Closed-form bounds for a C₁₂H₁₂ non-Kekulé diradical with one square in the Hubbard model

The molecule is C₁₂H₁₂, with the SMILES [CH2]C(=C)C(=C)C1=C(C([CH2])=C)C=C1. Its 12 carbons, numbered in that order, have one π orbital each, and the 12 bonds are 1–2–3, 4–5, 6–7–8–9, 11–12, 2–4, 4–6, 6–12, 7–11 and 8–10. The Hamiltonian is H = −t Σ hᵢⱼ + U Σ nᵢ↑nᵢ↓, where hᵢⱼ = Σσ (c†ᵢσ cⱼσ + h.c.) hops along a bond. Here t = 1 and U = 2.4, so energies are in units of t.

We bracket E₀, the lowest energy of this finite lattice model with 12 π electrons, from the bond graph and its spectrum. Working figures are rounded, while bounds come from interval arithmetic.

Bounds are rounded outwards (lower ones down, upper ones up), and working figures to the nearest. Gaps and percentages come from the printed bounds, and a percentage after “at least” is rounded down.

The graph is bipartite, with the seven atoms 1, 3, 4, 7, 9, 10 and 12 on one sublattice and five on the other, so by Lieb's theorem the ground state has spin 1. Its adjacency matrix A has four zero eigenvalues, and the others are ±x, where y = x² solves y⁴ − 12y³ + 47y² − 69y + 30 = 0. So x = 2.4028, 1.8655, 1.4142 and 0.8640. Dropping the repulsion gives E₀ ≥ −2Σx ≥ −13.094.

At half filling the repulsion equals 1.2Σ(nᵢ − 1)². Shared equally among each atom's bonds, it leaves 12 dimers, whose lowest states are singlets at w/2 − √(w²/4 + 4), with w the mean of 2.4/degree over the two ends.

degrees | bonds | w | energy ≥
1 and 3 | 5 | 8/5 | −1.3541
2 and 2 | 1 | 6/5 | −1.4881
2 and 3 | 2 | 1 | −1.5616
3 and 3 | 4 | 4/5 | −1.6397

These add up to −17.9406, worse than dropping the repulsion. Give each atom all of its repulsion and half of each hop. Its d neighbours act as one orbital with hopping √d/2, so that star's lowest energy is 0.6 − √(0.36 + d). With five of degree 1, two of degree 2 and five of degree 3, E₀ ≥ −5×0.5662 − 2×0.9363 − 5×1.2331 = −10.8691.

Langer and Mattis's bound splits H − 7.2 by spin, into two copies of Tσ + 0.6Σsᵢ(nᵢσ − ½), where Tσ is one spin's hopping and sᵢ = 2nᵢ,−σ − 1 = ±1 is conserved. With s the diagonal matrix of those signs, each is at least −½tr√(A² + 0.36 − 0.6(As + sA)). Changing sign on one sublattice reverses only the last term, so by concavity it can be dropped:
E₀ ≥ 7.2 − tr√(A² + 0.36) ≈ 7.2 − 2(2.4766 + 1.9596 + 1.5362 + 1.0519) − 4×0.6 = −9.2486, and the certified bound is E₀ ≥ −9.249.

For upper bounds, let the two spins fill the negative levels of −A with opposite staggered potentials ±Δ. At Δ = 0.8, with ω = √(x² + Δ²), each eigenvalue ±x contributes −x²/ω to the hopping energy and Δ/ω to the total staggered moment.

x | eigenvalues | ω | x²/ω | Δ/ω
2.4028 | 2 | 2.532 | 2.280 | 0.316
1.8655 | 2 | 2.030 | 1.714 | 0.394
1.4142 | 2 | 1.625 | 1.231 | 0.492
0.8640 | 2 | 1.177 | 0.634 | 0.680
0.0000 | 4 | 0.800 | 0.000 | 1.000

The hopping energy is −11.718, and the moment per atom is m = 0.6470. Each atom's double occupancy is (1 − mᵢ²)/4, and uneven moments only lower the total, so this spin-density wave's repulsion is at most 7.2(1 − m²) ≈ 4.186, and E₀ ≤ −7.531. A self-consistent unrestricted determinant reaches −7.670, with |n↑ − n↓| = 0.77 (9, 10), 0.75 (1, 3), 0.72 (5), 0.65 (11, 12), 0.56 (7), 0.54 (6), 0.40 (4), 0.39 (2) and 0.38 (8) on the atoms in brackets.

A product of singlets puts the two-electron ground state on 2–3, 4–5, 6–12, 7–11 and 8–10 (1.2 − √5.44 = −1.1324 each), and leaves one electron on each of atoms 1 and 9. The other seven bonds average to zero, so E₀ ≤ −5.661.

With the unrestricted determinant, −9.249 ≤ E₀ ≤ −7.670, a gap of 21% of that state's binding energy from separate atoms. A Lanczos vector over 627,264 determinants reaches −8.286, so at least 39% of that gap is on the upper side. The ground state is also a trial state at any other U′, with energy E₀ + (U′ − 2.4)D, where D = Σ⟨nᵢ↑nᵢ↓⟩. Langer and Mattis's bound is −13.094 at U′ = 0 and −6.038 at U′ = 6, so (−6.038 + 8.286)/3.6 ≤ D ≤ (−8.286 + 13.094)/2.4. The mean double occupancy D/12 therefore lies between 0.052 and 0.167.